Three protons and three neutrons in the 0d5/2 shell with a Gaussian force: bounds on the lowest I = 7, T = 0 level

Three protons and three neutrons occupy one j = 5/2 orbit, a finite basis of 12 states, as in the simplest model of ²²Na on a ¹⁶O core. In MeV,
H = −2 n₀ − 0.75 n₁ − 0.77 n₂ − 1.85 n₃ + 0.61 n₄ − 4.22 n₅,
where n_J counts the pairs of angular momentum J = 0, …, 5 (isospin 1 for even J, 0 for odd). The pair energies come, scaled and rounded, from an attraction ∝ exp(−r²/μ²) in even partial waves, and a repulsion half as strong in odd ones, with μ = 2 in units of the oscillator length. Bound E, the lowest of the two levels with total spin I = 7 and isospin T = 0.

Bounds are rounded outwards (lower ones down, upper ones up), and the certificate's collected terms down. Gaps and percentages come from the printed numbers.

⟨H⟩ depends only on the mean n_J ≥ 0, so minimizing it under any conditions that every state obeys bounds E from below. There are 6·5/2 = 15 pairs, so E ≥ 15·(−4.22) = −63.3. Written as a sum over pairs, T² fixes Y = n₀ + n₂ + n₄ at T(T + 1)/2 + 3·6·4/8 = 9. Likewise I² fixes X = 2 n₁ + 6 n₂ + 12 n₃ + 20 n₄ + 30 n₅ at I(I + 1) + 6·4·j(j + 1) = 56 + 210 = 266. These sum rules give −32.10, at n₀ = 47/10, n₄ = 43/10 and n₅ = 6.

The square of the rank-k multipole operator (k = 2, …, 5) can't be negative. Recoupled into pairs, it is G_k = 6 + 2 Σ R_k(J) n_J ≥ 0, with R_k(J) = −6(−1)^J{5/2 5/2 J; 5/2 5/2 k} (a 6j symbol). The isovector one (k ≥ 1) is G′_k = 18 + 2 (Σ_(J even) − 3 Σ_(J odd)) R_k(J) n_J ≥ 0. The SO(5) quasi-spin Casimir gives n₀ = [(6 − v)(12 − v)/4 + t(t + 1)]/6 at seniority v and reduced isospin t. State counting allows (v, t) = (4, 1) and (6, 0), with n₀ = 1 and 0, so n₀ ≤ 1.

Of these 10 inequalities the minimum violates four. Each step imposes the violated one that raises the bound most. Bounds come from the unrounded minima.
1. G′₁ = 18 − (70 n₀ − 186 n₁ + 46 n₂ − 66 n₃ − 10 n₄ + 150 n₅)/35 is −15.9 there. Imposing G′₁ ≥ 0 gives E ≥ −23.26, at n₀ = 237/80, n₁ ≈ 1.24, n₄ = 483/80 and n₅ ≈ 4.76. In its place, n₀ ≤ 1 would give −29.74, G₅ (which was −3.6) would give −29.82 and G₃ (which was −5.9) would give −31.05.
2. Imposing n₀ ≤ 1 gives E ≥ −22.01, at n₀ = 1, n₁ ≈ 1.24, n₂ = 157/56, n₄ = 291/56 and n₅ ≈ 4.76. In its place, G₃ (which was −5.0) would give −22.46.
Now all 10 hold. For a certificate, subtract the conditions with rounded multipliers, collect terms, and give all 15 pairs the lowest coefficient:
H ≥ H − 0.4867 G′₁ − 0.6386 (1 − n₀) − 3.034 (Y − 9) − 0.04295 (X − 266)
≥ 29.3315 − 3.4220 n₀ − 3.4224 n₁ − 3.4221 n₂ − 3.2832 n₃ − 3.4221 n₄ − 3.4227 n₅
≥ 29.3315 − 15·3.4227 ≥ −22.01.
Leaving out one group at a time, the linear program falls to −29.74 without the G′_k and to −22.46 without seniority, and can spare the even-rank G_k or the odd-rank G_k.

Trial states in this sector bound E from above. The best I = 7, T = 0 vector in 5 determinants (5 ms), with n_J ≈ 1.00, 0.69, 2.21, 1.32, 5.79, 3.99, gives E ≤ −19.98. (A state of greatest G₂ does as well, to two decimals.) The best vector's excess of 2.03 MeV over −22.01 comes from the certificate's terms (multiplier times value in the unrounded state), led by 0.4867·3.77 for G′₁ (90%) and 0.1395·1.32 for n₃ (9%). The other 1% is rounding and smaller terms.

For O of the form a†a†a† (T1) or a†a†a (T2), the three-body terms of O†O + OO† ≥ 0 cancel, which leaves 25 matrix conditions on the n_J, of size ≤ 6. Step 2 violates eleven, above all T2 at rank 1/2 and isospin 1/2. That one implies −16 n₀ − 127 n₁ + 110 n₂ + 260 n₃ − 59 n₄ − 21 n₅ ≥ 0, where step 2 has −272, and this cut alone gives −21.90. With all 25, a minimum (uncertified) has n_J ≈ 1.00, 0.55, 2.34, 1.43, 5.66, 4.01.
conditions | E ≥ | gap | time
sum rules | −32.10 | 251% | <1 ms
linear program | −22.01 | 42% | <1 ms
+ T1 | −21.86 | 39% | 20 ms
+ T2 | −20.36 | 7.9% | 40 ms
Gaps to the upper bound are shares of the 4.83 MeV spread of the pair energies. So −20.36 ≤ E ≤ −19.98 MeV, with the lower bound from the T2 row, whose own certificate isn't printed.

Nearby spins have these numbers of levels, two lower bounds and upper bound.
I | levels | linear program | + T1, T2 | E ≤
1 | 3 | −24.75 | −21.06 | −20.92
2 | 1 | −24.15 | −20.87 | −16.64
3 | 5 | −24.32 | −21.96 | −21.62
4 | 2 | −23.55 | −21.93 | −21.62
5 | 3 | −23.55 | −21.94 | −21.47
6 | 2 | −22.61 | −20.97 | −19.17
7 | 2 | −22.01 | −20.36 | −19.98
9 | 1 | −19.84 | −18.21 | −18.20
The lowest T = 0 level lies at or below −21.62. Run on all 8 possible spins, the linear program leaves I ≤ 7 for it, the least bound among the rest being −19.84 at I = 9. Adding T1 and T2 leaves I = 3, 4 or 5, the least bound among the rest being −21.06 at I = 1.